Weighted clusters for the spin-1 Heisenberg model on the J₁–J₂ kagome lattice, J = (1, 1)

Spins 1 sit on the infinite J₁–J₂ kagome lattice. Its 2D cell has three sites (A1 to A3), and A2(1,−1) is A2 shifted by (1,−1) cells. Each cell's twelve bonds form two symmetry classes:
class 1, J₁ = 1: A1–A2, A1–A2(1,−1), A1–A3, A1–A3(0,−1), A2–A3, A2–A3(−1,0) (first neighbours, making a connected net)
class 2, J₂ = 1: A1–A2(1,0), A1–A2(0,−1), A1–A3(−1,0), A1–A3(1,−1), A2–A3(0,−1), A2–A3(−1,1) (second neighbours, making separate nets)
H = Σ J Sᵢ·Sⱼ counts each bond once, with ħ = 1. Bound the ground-state energy per site, e.

Bounds are rounded outwards (lower ones down, upper ones up), and a tiny safety margin can shift even round values. Unless stated otherwise, gaps and percentages come from the printed numbers.

Let c₁, c₂ be the means of ⟨S·S⟩ over each class. Then e = 2c₁ + 2c₂. Adding angular momenta shows 3c₂ ≥ −3 on a triangle (A1, A2(1,0), A3(1,−1)) and 2c₁ + c₂ ≥ −3 on a triangle (A1, A3, A2(1,0)). Multiplying by 1/3 and 1 and summing gives e ≥ −4.0000.

Any state bounds e from above. These repeat a unit along the given cell vectors, perhaps with commuting or disjoint gates on top, so that interval arithmetic can evaluate them on the infinite lattice.
optimized unit | repeated by | e ≤
three unentangled spins | (1,0) (0,1) | −2 + 10⁻⁶
three spins with 12 commuting gates exp(−iθSᶻSᶻ), one a bond, in local axes | (1,0) (0,1) | −2.2551
one 10-site and one 8-site cluster | (3,−3) (1,1) | −2.1671
one 9-site cluster joined by three 3-site gates | (1,1) (1,−2) | −2.2458

For Anderson's cluster bound, spread one cell's total couplings, 6 for c₁ and 6 for c₂, over the matching terms in a cluster, to make an operator W. Averaged over its symmetry copies, ⟨W⟩ = 3e in the ground state, so e ≥ λ/3 for its lowest eigenvalue λ. The weights can be tuned, and other terms added with weights that cancel over equivalent places, since neither changes that average. These are six of 46 clusters tried with tuned weights, each the best trade-off of bound and simplicity in its size range, except V, picked as a weaker contrast:
I, a triangle with one of its 13 neighbours: A1, A3, A2(1,0), A3(1,−1)
II, a triangle with two of its 13 neighbours: A1, A3, A2(1,0), A1(1,0), A2(1,−1)
III, a triangle with four of its 13 neighbours: A1, A3, A2(1,0), A2, A1(0,1), A1(1,0), A2(1,−1)
IV, A1 with seven of its eight neighbours: A1, A2, A3(0,−1), A2(1,−1), A3, A2(0,−1), A3(−1,0), A2(1,0)
V, a square with four of its 15 neighbours: A1, A2, A1(0,1), A2(1,0), A3(1,0), A3(−1,0), A3(0,1), A3(0,−1)
VI, A1 with its eight neighbours: A1, A2, A3, A3(0,−1), A2(1,−1), A2(1,0), A2(0,−1), A3(−1,0), A3(1,−1)

The table has certified lower bounds on e, with the number of free weights in brackets. The gap is from a row's best bound to the best trial state's energy, relative to that energy's magnitude, 2.2551.
cluster | sites | bonds by class | equal weights | tuned weights | added pair terms | added four-site terms | gap | seconds
I | 4 | 2+3 | −4.3334 | −3.3493 (1) | −3.1662 (2) | none free | 40% | <0.1
II | 5 | 4+4 | −3.5001 | −3.0001 (3) | −3.0001 (6) | −3.0001 (7) | 33% | 0.2
III | 7 | 8+5 | −3.5169 | −2.7610 (6) | −2.7243 (14) | −2.7196 (24) | 21% | 1
IV | 8 | 9+6 | −3.4910 | −2.6790 (13) | −2.6235 (42) | −2.5686 (154) | 14% | 37
V | 8 | 6+6 | −3.8268 | −3.3841 (2) | −3.3637 (4) | none free | 49% | 0.7
VI | 9 | 10+8 | −3.2951 | −2.5648 (4) | −2.5445 (10) | not run | 13% | 2
On VI, tuned weights close 70% of the gap from −3.2951 and added pair terms 2.0%. The 7 sites of III beat the 8 of V by 0.6441.

Number the sites of VI from 1 to 9. Each row's terms share its weight evenly.
for | terms | equal weight | mean in a ground state of that W | tuned weight
c₁ | 1–2, 1–3, 1–4, 1–5 | 2.4 | −0.126 | 4.26
c₁ | 2–3, 4–5 | 1.2 | −1.167 | 0.52
c₁ | 2–8, 3–6, 4–7, 5–9 | 2.4 | −1.222 | 1.22
c₂ | 1–6, 1–7, 1–8, 1–9 | 3 | −0.374 | 4.47
c₂ | 2–4, 3–5 | 1.5 | −1.348 | 0.57
c₂ | 6–9, 7–8 | 1.5 | −1.403 | 0.96
Equal weights let c₁ be −1.222 on 2–8 but −0.126 on the equivalent 1–2. Tuning gives these two terms the weights 0.31 and 1.1, and both means become −0.608 in a mixture of the tuned W's lowest states. For total Sᶻ = 2, 3, 4, 5, 6, W's lowest levels are −7.6975, −7.6975, −7.6975, −7.5034, −7.1101, and no other sector goes below the least of them. With these rounded weights, interval Cholesky factorization proves W ≥ −7.6975, so e ≥ −2.5659. The table's −2.5648 comes from a separate certificate, with the weights tuned to seven decimals.

That optimum still tells apart operators that the lattice makes equivalent. Added terms equalize the sets (a) and (b) in turn, each the best of up to four tried, using three of the six further free weights.
set | added terms | mean just before its turn | weight
(a) | S·S on 2–5, 3–4 | 0.939 | 1.02
(a) | S·S on 2–6, 3–8, 4–9, 5–7 | 0.871 | −1.02
(b) | (S·S)² on 1–6, 1–7, 1–8, 1–9 | 1.624 | 0.21
(b) | (S·S)² on 2–4, 3–5 | 1.643 | 0.04
(b) | (S·S)² on 6–9, 7–8 | 1.498 | −0.25
The six earlier weights are now 4.52, 0.67, 0.81, 4.34, 0.81, 0.85. With this rounding, W ≥ −7.6358, so e ≥ −2.5453, a gain of 0.0206. With unrounded weights, the two steps bring 72% and 28% of the gain. The table's −2.5445 comes from a separate certificate, with all ten free weights tuned to seven decimals.

The best lower bound is the table's entry for VI with added pair terms, whose certificate isn't printed. So −2.5445 ≤ e ≤ −2.2551, which is 0.2551 to 0.5445 below the unentangled state's −2. Diagonalizing 12 sites with periods (2,0) (0,2) gives an uncertified −2.5000.
uncertified mean | optimum of cluster VI | best trial state | difference × coefficient in e
c₁ | −0.6242 | −0.5620 | 0.1244
c₂ | −0.6481 | −0.5655 | 0.1652
The last column adds up to 0.2896, which differs from cluster VI's gap of 0.2894 owing to rounding.

Retuning cluster IV, without added terms, at other values of J₂ gives these bounds, beside its uncertified means:
J₂ | e ≥ | c₁ | c₂
0.25 | −1.6849 | −0.72 | −0.48
0.5 | −1.9709 | −0.67 | −0.64
0.75 | −2.3105 | −0.62 | −0.71
1.25 | −3.0675 | −0.54 | −0.79
1.5 | −3.4709 | −0.51 | −0.82
2 | −4.3102 | −0.44 | −0.86
Used as a trial state at another J₂, the original ground state has energy e + (2c₂)(J₂ − 1), which can't be below that row's bound. Since e ≤ −2.2551, J₂ = 2 gives c₂ ≥ (−4.3102 + 2.2551)/2 ≥ −1.028 and J₂ = 0.25 gives c₂ ≤ (−1.6849 + 2.2551)/(−1.5) ≤ −0.380.